The best order of 8 unequal ions in a linear harmonic trap

8 classical particles move on the x axis: 4 of kind A (charge q = 1, trap energy 0.5x²), 2 of kind B (charge q = 2, trap energy x²) and 2 of kind C (charge q = 6, trap energy 3x²). A pair at distance r adds qq′/r. Find the order in the ground state, and enclose its energy E₀.

Bounds, including the cost of other orders, are rounded outwards (lower ones down, upper ones up), and the closest rival's energy down and its slack up. Percentages come from the printed bounds.

Clusters first. Write each trap energy as kx²/2. The k total 20, so Lagrange's identity bounds the trap energy below by Σ_pairs kk′r²/40, and each pair can be minimized alone.
pair | number | energy | best r | minimum
AA | 6 | (1/40)r² + 1/r | 2.714 | 0.5526
AB | 8 | (1/20)r² + 2/r | 2.714 | 1.1052
AC | 8 | (3/20)r² + 6/r | 2.714 | 3.3156
BB | 1 | (1/10)r² + 4/r | 2.714 | 2.2104
BC | 4 | (3/10)r² + 12/r | 2.714 | 6.6313
CC | 1 | (9/10)r² + 36/r | 2.714 | 19.8938
So E₀ ≥ 87.31. The sum of a triple's three such pair energies has the minimum (certified as below) AAA 1.850 (×4), ABA 3.012 (×12), ACA 7.500 (×12), ABB 4.857 (×4), ACB 11.645 (×16), ACC 27.987 (×4), BCB 16.586 (×2), BCC 35.914 (×2). Each pair lies in 6 triples, and dividing the total by 6 gives E₀ ≥ 92.70. The 70 clusters of 4, divided by 15, give 97.98. The 56 clusters of 5, divided by 20, give 102.30.

In a fixed order each pair energy is convex in x′ − x, so it lies above its tangent at trial positions, a constant force qq′/r². The particles then decouple. With G the net force on one from the others, minimizing kx²/2 − Gx gives E ≥ E_trial − Σ (kx − G)²/(2k) for that whole order. Take AABCCBAA at −3.76, −3.02, −2.21, −0.87, 0.87, 2.21, 3.02, 3.76. For each later particle, a row gives the distance, the pair energy and the force on that particle.
A₁ | 0.74, 1.3514, 1.826 | 1.55, 1.2903, 0.832 | 2.89, 2.0761, 0.718 | 4.63, 1.2959, 0.28 | 5.97, 0.335, 0.056 | 6.78, 0.1475, 0.022 | 7.52, 0.133, 0.018
A₂ | 0.81, 2.4691, 3.048 | 2.15, 2.7907, 1.298 | 3.89, 1.5424, 0.397 | 5.23, 0.3824, 0.073 | 6.04, 0.1656, 0.027 | 6.78, 0.1475, 0.022
B₃ | 1.34, 8.9552, 6.683 | 3.08, 3.8961, 1.265 | 4.42, 0.905, 0.205 | 5.23, 0.3824, 0.073 | 5.97, 0.335, 0.056
C₄ | 1.74, 20.6897, 11.891 | 3.08, 3.8961, 1.265 | 3.89, 1.5424, 0.397 | 4.63, 1.2959, 0.28
C₅ | 1.34, 8.9552, 6.683 | 2.15, 2.7907, 1.298 | 2.89, 2.0761, 0.718
B₆ | 0.81, 2.4691, 3.048 | 1.55, 1.2903, 0.832
A₇ | 0.74, 1.3514, 1.826
particle | G | kx | slack
A₁ | −3.752 | −3.76 | 3.2×10⁻⁵
A₂ | −3.039 | −3.02 | 0.00018
B₃ | −4.402 | −4.42 | 8.1×10⁻⁵
C₄ | −5.134 | −5.22 | 0.00062
C₅ | 5.134 | 5.22 | 0.00062
B₆ | 4.402 | 4.42 | 8.1×10⁻⁵
A₇ | 3.039 | 3.02 | 0.00018
A₈ | 3.752 | 3.76 | 3.2×10⁻⁵
The rows' pair energies sum to 6.6292 + 7.4977 + 14.4737 + 27.4241 + 13.822 + 3.7594 + 1.3514, and the trap adds 37.5676. The minimum for AABCCBAA is therefore in [112.5232, 112.5252].

trial for AABCCBAA | lower | upper | gap/E₀
equal spacing 1.1 from −3.85, matched to the equilibrium | 35 | 122 | 77%
equilibrium rounded to 0.1 | 111.79 | 112.61 | 0.73%
equilibrium rounded to 0.01 | 112.5232 | 112.5252 | 0.0018%
equilibrium rounded to 0.001 | 112.524808 | 112.524901 | 8.3×10⁻⁵%
Measured from the final upper bound, the cluster bounds leave 22%, 18%, 13% and 9.1%.

The closest rival, AABCCABA, taken at −3.76, −3.02, −2.21, −0.87, 0.86, 1.99, 2.77, 3.71, has the unbalanced forces 0.007, −0.02, 0.013, −0.034, 0.094, 0.001, −0.053, 0.013, so it can't go below its energy less its slack, 112.634 − 0.002 = 112.632. Certifying all 216 orders (up to reflection) at their equilibria, in interval arithmetic, took 0.5 s. The table has the lowest 14 and the highest two.
rank | order | spacings | E, at least
1 | AABCCBAA | 0.74, 0.81, 1.34, 1.74, 1.34, 0.81, 0.74 | 112.524892
2 | AABCCABA | 0.74, 0.81, 1.34, 1.73, 1.13, 0.78, 0.94 | 112.633
3 | AAACCBBA | 0.74, 0.65, 1.17, 1.74, 1.29, 0.94, 0.94 | 112.706
4 | ABACCABA | 0.94, 0.78, 1.13, 1.73, 1.13, 0.78, 0.94 | 112.742
5 | AAABCCBA | 0.71, 0.61, 0.73, 1.28, 1.74, 1.43, 0.97 | 112.859
6 | AABACCBA | 0.73, 0.78, 0.72, 1.08, 1.74, 1.43, 0.97 | 112.879
7 | AABCACBA | 0.74, 0.81, 1.33, 1.07, 1.08, 1.42, 0.97 | 112.884
8 | AABCCAAB | 0.74, 0.81, 1.34, 1.73, 1.11, 0.59, 0.82 | 112.992
9 | ABACACBA | 0.94, 0.77, 1.12, 1.07, 1.08, 1.42, 0.97 | 112.997
10 | AAACCBAB | 0.74, 0.65, 1.17, 1.74, 1.28, 0.75, 0.82 | 113.049
11 | AABBCCAA | 0.72, 0.78, 0.88, 1.25, 1.76, 1.29, 0.78 | 113.066
12 | AAACBCBA | 0.73, 0.64, 1.16, 1.24, 1.25, 1.42, 0.97 | 113.069
13 | AAAACCBB | 0.72, 0.61, 0.58, 1.10, 1.73, 1.36, 1.05 | 113.073
14 | ABAACCBA | 0.92, 0.73, 0.55, 1.06, 1.74, 1.43, 0.97 | 113.092
215 | CABAAABC | 1.04, 0.63, 0.58, 0.44, 0.44, 0.59, 1.22 | 120.56
216 | CBAAAABC | 1.22, 0.59, 0.44, 0.43, 0.44, 0.59, 1.22 | 120.80
The first equilibrium's energy is at most 112.524893. So 112.524892 ≤ E₀ ≤ 112.524893, and the ground state is AABCCBAA. Any inequivalent order costs at least 0.10 more, about 0.089% of E₀.